Extended Bose–Hubbard model on the honeycomb lattice at fixed chemical potential: moment bootstrap

Each site of the infinite honeycomb lattice holds any number of bosons, n = b†b. A site has 3 neighbours.
H = −Σ_⟨ij⟩ (b_i†b_j + h.c.) + 6 Σ_⟨ij⟩ n_i n_j + 15 Σ n_i(n_i − 1) − 12 Σ n_i.
Bound e, the lowest energy per site over all particle numbers.

Bounds and proved ranges are rounded outwards (lower ends down, upper ends up). Gaps come from the rounded bounds.

For a first lower bound, dropping (b_i − b_j)†(b_i − b_j) ≥ 0 and n_i n_j ≥ 0 from every bond leaves 15n(n − 1) − 15n on each site. For n = 0, 1, 2, … this convex function starts 0, −15, 0, 45, so e ≥ −15.

Trial states give the upper bounds −5.999 from a mean-field product with ⟨n⟩ = 0.00 to 1.00 and |⟨b⟩| = 0.00; −6.062 from a product of clusters of 4 sites.

The bootstrap works with the moments of a large periodic lattice's ground state, which stays a ground state when averaged over the space group, complex conjugation and the global phase. Let 1 be a neighbour of site 0, and average over the choices. Then
e = −12⟨n⟩ + 15⟨b†²b²⟩ − 3⟨b₀†b₁⟩ + 9⟨n₀n₁⟩.
Minimizing this under constraints that the ground state obeys gives a lower bound. For any operators O, the matrix ⟨O†O′⟩ is positive (positivity), and ⟨[H, O]⟩ = 0 (stationarity). As no O can lower the energy, the matrix G(O, O′) = ½⟨O†[H, O′] + O′†[H, O]⟩ is positive too (stability). For example,
G(b, b) = 12⟨n⟩ − 30⟨b†²b²⟩ + 3⟨b₀†b₁⟩ − 18⟨n₀n₁⟩
G(b†, b†) = −12 + 66⟨n⟩ + 30⟨b†²b²⟩ − 3⟨b₀†b₁⟩ + 18⟨n₀n₁⟩
G(n, n) = 3⟨b₀†b₁⟩
G(b², b²) = −6⟨b†²b²⟩ − 60⟨b†³b³⟩ + 6⟨b₀†²b₀b₁⟩ − 36⟨b₀†²b₁†b₀²b₁⟩
G(b†b², b†b²) = −18⟨b†²b²⟩ − 78⟨b†³b³⟩ − 30⟨b†⁴b⁴⟩ + 6⟨b₀†²b₀b₁⟩ − 18⟨b₀†²b₁†b₀²b₁⟩ + 3⟨b₀†³b₀²b₁⟩ − 18⟨b₀†³b₁†b₀³b₁⟩
G(b†², b†²) = 12 + 456⟨n⟩ + 366⟨b†²b²⟩ + 60⟨b†³b³⟩ − 12⟨b₀†b₁⟩ + 144⟨n₀n₁⟩ − 6⟨b₀†²b₀b₁⟩ + 36⟨b₀†²b₁†b₀²b₁⟩
G(b, b†b²) = −18⟨b†²b²⟩ − 30⟨b†³b³⟩ + 3⟨b₀†²b₀b₁⟩ − 18⟨b₀†²b₁†b₀²b₁⟩

The first rung is positivity for the operators 1, b₀², b₀³, and b, b† and n on site 0 and its 3 neighbours. Later rungs add stationarity and stability, which grow with the moments in use, and these groups of operators with their adjoints (not counting any that the first rung has):
hops (24 operators): b_i†b_j, n_j on bonds with an end within one step
far (30 operators): b within three steps
two-step (18 operators): b_i†b_k for two-step paths that contain site 0
cubics (104 operators): b_i, n_i b_i, n_i b_j, b_i†b_j² on the hops' bonds
pairs (37 operators): b_i², b_i b_j there
quartics (55 operators): b_i†²b_i², b_i†²b_i b_j, n_i n_j there
integers: ⟨O†(n₀ − m)(n₀ − m − 1)O′⟩ is positive, for m = 0…3 and O of degree 2 or less
Each dual certificate is checked in interval arithmetic. Its residual is controlled by a priori bounds ⟨b†ᵏbᵏ⟩ ≤ 1.5, 0.75, 0.13, 0.047, … for k = 1, 2, …, which follow from G(bᵏ, bᵏ) ≥ 0.

Each row keeps the earlier constraints. Where there was a choice, the first column shows the gap that each candidate would leave, and the best was taken. Gaps to −6.062 are relative to the size of the best trial state's hopping energy, which is 0.125.
gap if added | added | moments | largest matrix | e ≥ | gap | seconds (other candidates excluded)
– | first rung | 7 | 5 | −8.001 | 1551% | 0.02
– | stationarity and stability | 15 | 5 | −8.001 | 1551% | 0.02
hops 385%, far 1551%, two-step 1034%, cubics 551%, pairs 1551%, quartics 1528%, integers 1550% | hops | 159 | 29 | −6.543 | 385% | 0.1
far 378%, two-step 361%, cubics 289%, pairs 312%, quartics 283%, integers 335% | quartics | 390 | 84 | −6.416 | 283% | 0.6
far 282%, two-step 266%, cubics 119%, pairs 261%, integers 134% | cubics | 1637 | 84 | −6.211 | 119% | 9
far 119%, two-step 110%, pairs 119%, integers 88% | integers | 1668 | 84 | −6.172 | 88% | 15
far 88%, two-step 78%, pairs 88% | two-step | 1983 | 102 | −6.159 | 78% | 21
far 78%, pairs 78% | far | 2164 | 102 | −6.159 | 78% | 25
– | pairs | 2284 | 102 | −6.158 | 77% | 27
The last rung has 113 stationarity equations. Its gap is 293% without stability, 238% without hops, 132% without quartics, 115% without cubics, 110% without integers, 87% without two-step, 80% without stationarity, 78% without far and 78% without pairs.

Some optimal moments of the first and last rungs follow. They are uncertified, and quantities at an optimum use their unrounded values. Extremizing a moment on the last rung, with the energy held below the best trial state's, proves a range for it. A dash marks a first-rung moment that isn't in e, or a range that wasn't calculated.
moment | first rung | last rung | proved range
⟨n⟩ | 0.667 | 0.506 | 0.485 to 0.571
⟨b†²b²⟩ | 0.0000 | 0.0009 | −0.0001 to 0.0086
⟨b₀†b₁⟩ | 0.67 | 0.12 | 0.06 to 0.27
⟨n₀n₁⟩ | 0.222 | 0.030 | –
⟨b†³b³⟩ | – | 0.000 | –
At the last optimum, G(b, b†b²)² ≤ G(b, b) G(b†b², b†b²) reads 0.00564² ≤ 5.87 × 0.00573. The density is strictly between 0 and 1, which excludes a Mott insulator of integer filling. In all, −6.158 ≤ e ≤ −6.062.

With stationarity, stability, hops, quartics and cubics added, at other chemical potentials:
coefficient of Σ n | e ≥ | trial state's e | ⟨n⟩
−9/2 | −2.44 | −2.31 | 0.41 to 0.52
−39/2 | −11.26 | −10.74 | 0.61 to 1.01
−27 | −18.322 | −18.241 | 0.961 to 1.004